A sum of squares for a Heisenberg magnet on an infinite decorated chain of four sites per cell

Site i has spin sᵢ and spin vector Sᵢ (ħ = 1). H is the sum of h over all shifts of the site numbers by multiples of 4. Enclose the ground-state energy per cell, e₀, for
  (a) h = S₁·S₂ + 4S₁·S₄ + 4S₃·S₄ + 3S₃·S₆ + 4S₄·S₅ + 4S₄·S₆ + 4S₄·S₈, with all spins 1/2
  (b) h = 3S₁·S₂ + 2S₁·S₄ + 3S₃·S₄ + 3S₃·S₆ + S₄·S₅ + S₄·S₆ + 2S₄·S₈, with all spins 1/2

Bounds are rounded outwards (lower ones down, upper ones up). Percentages come from the rounded numbers as printed.

(a) The aim is to write the energy as a constant plus squares A†A, whose means cannot be negative. Write [i j] for 4Sᵢ·Sⱼ. For spins ½, [i j]² = 3 − 2[i j] and [i j][j k] + [j k][i j] = 2[i k]. H is unchanged by shifts. Average the ground state over them, and write ≃ between operators that then have equal means. Let K = 4h = [1 2] + 4[1 4] + 4[3 4] + 3[3 6] + 4[4 5] + 4[4 6] + 4[4 8], and take
  A₁ = 1 − 2[1 3] − 2[1 5] − 2[1 6]
    A₁² = 37 − 12[1 3] − 12[1 5] − 12[1 6] + 8[3 5] + 8[3 6] + 8[5 6] ≃ 37 − 12[1 3] − 12[1 5] − 12[1 6] + 8[3 5] + 8[3 6] + 8[1 2]
  A₂ = 3 + [4 5] + [4 8] + [5 8]
    A₂² = 18 + 6[4 5] + 6[4 8] + 6[5 8] ≃ 18 + 6[4 5] + 6[4 8] + 6[1 4]
  A₃ = 3 + [3 4] + [3 6] + [4 6]
    A₃² = 18 + 6[3 4] + 6[3 6] + 6[4 6]
  A₄ = 4[3 5] + 2[3 6] + [3 8]
    A₄² = 63 − 32[3 5] + 16[5 6] + 8[5 8] − 8[3 6] + 4[6 8] − 2[3 8] ≃ 63 − 32[3 5] + 16[1 2] + 8[1 4] − 8[3 6] + 4[2 4] − 2[3 8]
  A₅ = 8 + [1 4] + 2[3 4] + 2[4 5] + 2[4 6] + 2[4 8]
    A₅² = 115 + 14[1 4] + 24[3 4] + 24[4 5] + 24[4 6] + 24[4 8] + 4[1 3] + 4[1 5] + 4[1 6] + 4[1 8] + 8[3 5] + 8[3 6] + 8[3 8] + 8[5 6] + 8[5 8] + 8[6 8] ≃ 115 + 22[1 4] + 24[3 4] + 24[4 5] + 24[4 6] + 24[4 8] + 4[1 3] + 4[1 5] + 4[1 6] + 4[1 8] + 8[3 5] + 8[3 6] + 8[3 8] + 8[1 2] + 8[2 4]
Let W = A₁² + 20A₂² + 20A₃² + A₄² + 3A₅², and compare it with the energy term by term:
operator | coefficient in W | in 48K
[1 2] | 8 + 16 + 3·8 = 48 | 48
[1 4] | 20·6 + 8 + 3·22 = 194 | 192
[3 4] | 20·6 + 3·24 = 192 | 192
[3 6] | 8 + 20·6 − 8 + 3·8 = 144 | 144
[4 5] | 20·6 + 3·24 = 192 | 192
[4 6] | 20·6 + 3·24 = 192 | 192
[4 8] | 20·6 + 3·24 = 192 | 192
[1 3] | −12 + 3·4 = 0 | 0
[1 5] | −12 + 3·4 = 0 | 0
[1 6] | −12 + 3·4 = 0 | 0
[3 5] | 8 − 32 + 3·8 = 0 | 0
[2 4] | 4 + 3·8 = 28 | 0
[3 8] | −2 + 3·8 = 22 | 0
[1 8] | 3·4 = 12 | 0
1 | 37 + 20·18 + 20·18 + 63 + 3·115 = 1165 | 0
So 48K ≃ W − 1165 − 2[1 4] − 28[2 4] − 22[3 8] − 12[1 8]. As ⟨W⟩ ≥ 0 and each bracket is −3 or 1, 4e₀ ≥ (−1165 − 2 − 28 − 22 − 12)/48 = −1229/48 ≥ −25.6042.

For an upper bound, take the state, repeated every four sites, with
  the singlets S₁·S₄ = S₃·S₆ = −3/4
A bond between separate factors of the state gives ⟨Sᵢᶻ⟩⟨Sⱼᶻ⟩. This gives ⟨h⟩ = 4·(−3/4) + 3·(−3/4) = −21/4 = −5.25.

Hence −6.4011 ≤ e₀ ≤ −5.25, a gap of 22% of the trial energy's depth below the spectrum's mean (at 0). A ring of 12 sites gives −5.427 (uncertified).

(b) Average as before. Let K = 4h = 3[1 2] + 2[1 4] + 3[3 4] + 3[3 6] + [4 5] + [4 6] + 2[4 8], and take
  A₁ = 11 + 3[3 6] + [4 6] + 3[5 6]
    A₁² = 178 + 48[3 6] + 20[4 6] + 48[5 6] + 6[3 4] + 18[3 5] + 6[4 5] ≃ 178 + 48[3 6] + 20[4 6] + 48[1 2] + 6[3 4] + 18[3 5] + 6[4 5]
  A₂ = 10 + 2[4 8] + 2[5 8] + 3[7 8]
    A₂² = 151 + 32[4 8] + 32[5 8] + 42[7 8] + 8[4 5] + 12[4 7] + 12[5 7] ≃ 151 + 32[4 8] + 32[1 4] + 42[3 4] + 8[4 5] + 12[4 7] + 12[1 3]
Let W = A₁² + A₂²:
operator | in W | in 16K
[1 2] | 48 | 48
[1 4] | 32 | 32
[3 4] | 6 + 42 = 48 | 48
[3 6] | 48 | 48
[4 5] | 6 + 8 = 14 | 16
[4 6] | 20 | 16
[4 8] | 32 | 32
[3 5] | 18 | 0
[4 7] | 12 | 0
[1 3] | 12 | 0
1 | 178 + 151 = 329 | 0
So 16K ≃ W − 329 + 2[4 5] − 4[4 6] − 18[3 5] − 12[4 7] − 12[1 3]. Thus 4e₀ ≥ (−329 − 6 − 4 − 18 − 12 − 12)/16 = −381/16 = −23.8125.

For an upper bound, take the state, repeated every four sites, with
  S₄ + S₆ (spin 1) and S₃ + S₅ (spin 1) coupled to spin 0, with scalar product −2
In a group of sites at its largest spin p, Sᵢ acts as sᵢ/p times the group's spin, and an inner bond gives sᵢsⱼ. This gives ⟨h⟩ = 3·(−1/2) + 3·(−1/2) + 3·(−1/2) − 1/2 + 1/4 = −19/4 = −4.75.

Hence −5.9532 ≤ e₀ ≤ −4.75, a gap of 25% of the trial energy's depth below the spectrum's mean (at 0). A ring of 12 sites gives −5.081.